Sharing out the kinetic energy in LiHeH₆¹⁰⁺ as a hexagonal umbrella

Nucleus 1 (charge 2) is at (0,0,0); nuclei 2–7 (charge 1) are at height z = −0.4, 0.8 from the z axis, at azimuths 0°, 60°, …, 300°; nucleus 8 (charge 3) is at (0,0,0.48). They are held fixed. An electron in ℝ³, at distances r₁, …, r₈ from them, has H = −½Δ − 2/r₁ − 1/r₂ − … − 1/r₇ − 3/r₈ in atomic units. How well do fragments of fewer than 8 nuclei bound its ground energy E from below?

Bounds are rounded outwards (lower ones down, upper ones up). Gaps, and the percentages of them closed, come from the printed bounds.

The point group C₆v makes the sites within {2–7} equivalent. The distances are
site | to 1 | to 2 | to 3 | to 4 | to 5 | to 6 | to 7 | to 8
1 | 0 | 0.894 | 0.894 | 0.894 | 0.894 | 0.894 | 0.894 | 0.48
2 | 0.894 | 0 | 0.8 | 1.39 | 1.6 | 1.39 | 0.8 | 1.19
8 | 0.48 | 1.19 | 1.19 | 1.19 | 1.19 | 1.19 | 1.19 | 0

If H is an average of Hamiltonians with charges on fewer sites, E is at least the average of their ground energies, since H's ground state is a trial state for each of these fragments. If each fragment's weight is shared among its images under C₆v, it's enough to match the total charges 2 on {1}, 6 on {2–7} and 3 on {8}. Single atoms do best with charge 11 each and the weights 2/11, 6/11 and 3/11, which gives E ≥ −60.5. For more sites, a search with linear programs picks weights, and charges in steps of 0.5. Beyond pairs it skips some sets of sites, favouring the most spread out. Pairs are certified in spheroidal coordinates, larger fragments by Birman–Schwinger.

With nearest-neighbour pairs:
−½Δ − 4/r₁ − 6/r₈ (sites 0.48 apart) ≥ −27.00, weight 1/2
−½Δ − 6/r₂ − 6/r₃ (sites 0.8 apart) ≥ −26.51, weight 1/2
The charges add up: (1/2)(4) = 2 on {1}; (1/2)(12) = 6 on {2–7}; (1/2)(6) = 3 on {8}. So E ≥ −(1/2)(27.00) − (1/2)(26.51) ≥ −26.76.

With all pairs:
−½Δ − 5.5/r₁ − 5.5/r₂ (sites 0.894 apart) ≥ −22.06, weight 4/11
−½Δ − 5.5/r₂ − 5.5/r₅ (sites 1.6 apart) ≥ −18.61, weight 1/11
−½Δ − 5.5/r₂ − 5.5/r₈ (sites 1.19 apart) ≥ −20.00, weight 6/11
The charges add up: (4/11)(5.5) = 2 on {1}; (4/11)(5.5) + (1/11)(11) + (6/11)(5.5) = 6 on {2–7}; (6/11)(5.5) = 3 on {8}. So E ≥ −(4/11)(22.06) − (1/11)(18.61) − (6/11)(20.00) ≥ −20.63.

With triples:
−½Δ − 5/r₁ ≥ −12.5, weight 2/5
−½Δ − 5/r₂ − 5/r₅ − 5/r₈ (sites 1.6, 1.19, 1.19 apart) ≥ −21.21, weight 3/5
The charges add up: (2/5)(5) = 2 on {1}; (3/5)(10) = 6 on {2–7}; (3/5)(5) = 3 on {8}. So E ≥ −(2/5)(12.5) − (3/5)(21.21) ≥ −17.73.

With quadruples allowed, the search finds nothing better than −17.73.

All 8 nuclei together, with 16 Sturmian shells each, give −14.469 ≤ E ≤ −14.448 in 2.8 s. Gaps are measured from −14.448.
fragments | site sets tried | lower | gap/(−E) | previous gap closed | added time
atoms | 3 | −60.5 | 319% | – | –
nearest-neighbour pairs | 2 | −26.76 | 85% | 73% | 0.4 s
all pairs | 6 | −20.63 | 43% | 50% | 0.6 s
triples | 8 | −17.73 | 23% | 47% | 18 s
quadruples | 8 | −17.73 | 23% | 0% | 28 s

By weight, the chosen pairs are 1.12 apart, against 1.10 over all 28 pairs. Searching again without one pair and its equivalents takes −20.63 to −24.39 for {2,8}, −22.68 for {1,2} and −20.68 for {2,5}. The pair bound lets each fragment choose its own state, with these uncertified moments:
state | ⟨−½Δ⟩ | ⟨1/r⟩ at 1 | ⟨1/r⟩ at 2–7 | ⟨1/r⟩ at 8
{1,2}, charges 5.5, 5.5 | 13.3 | 3.22 | 3.22 | –
{2,5}, charges 5.5, 5.5 | 14.9 | – | 3.04 | –
{2,8}, charges 5.5, 5.5 | 14.2 | – | 3.10 | 3.10
all 8 | 5.4 | 2.72 | 1.00 | 2.80
On average they pay 13.9 of kinetic energy for 34.5 of attraction, where the real state pays 5.4 for 19.8.

The nuclei repel by at least 54.75, so the −26.76 from nearest-neighbour pairs, unlike the atoms' bound, puts this geometry above −4.5, the energy of Li²⁺ and 7 distant bare nuclei.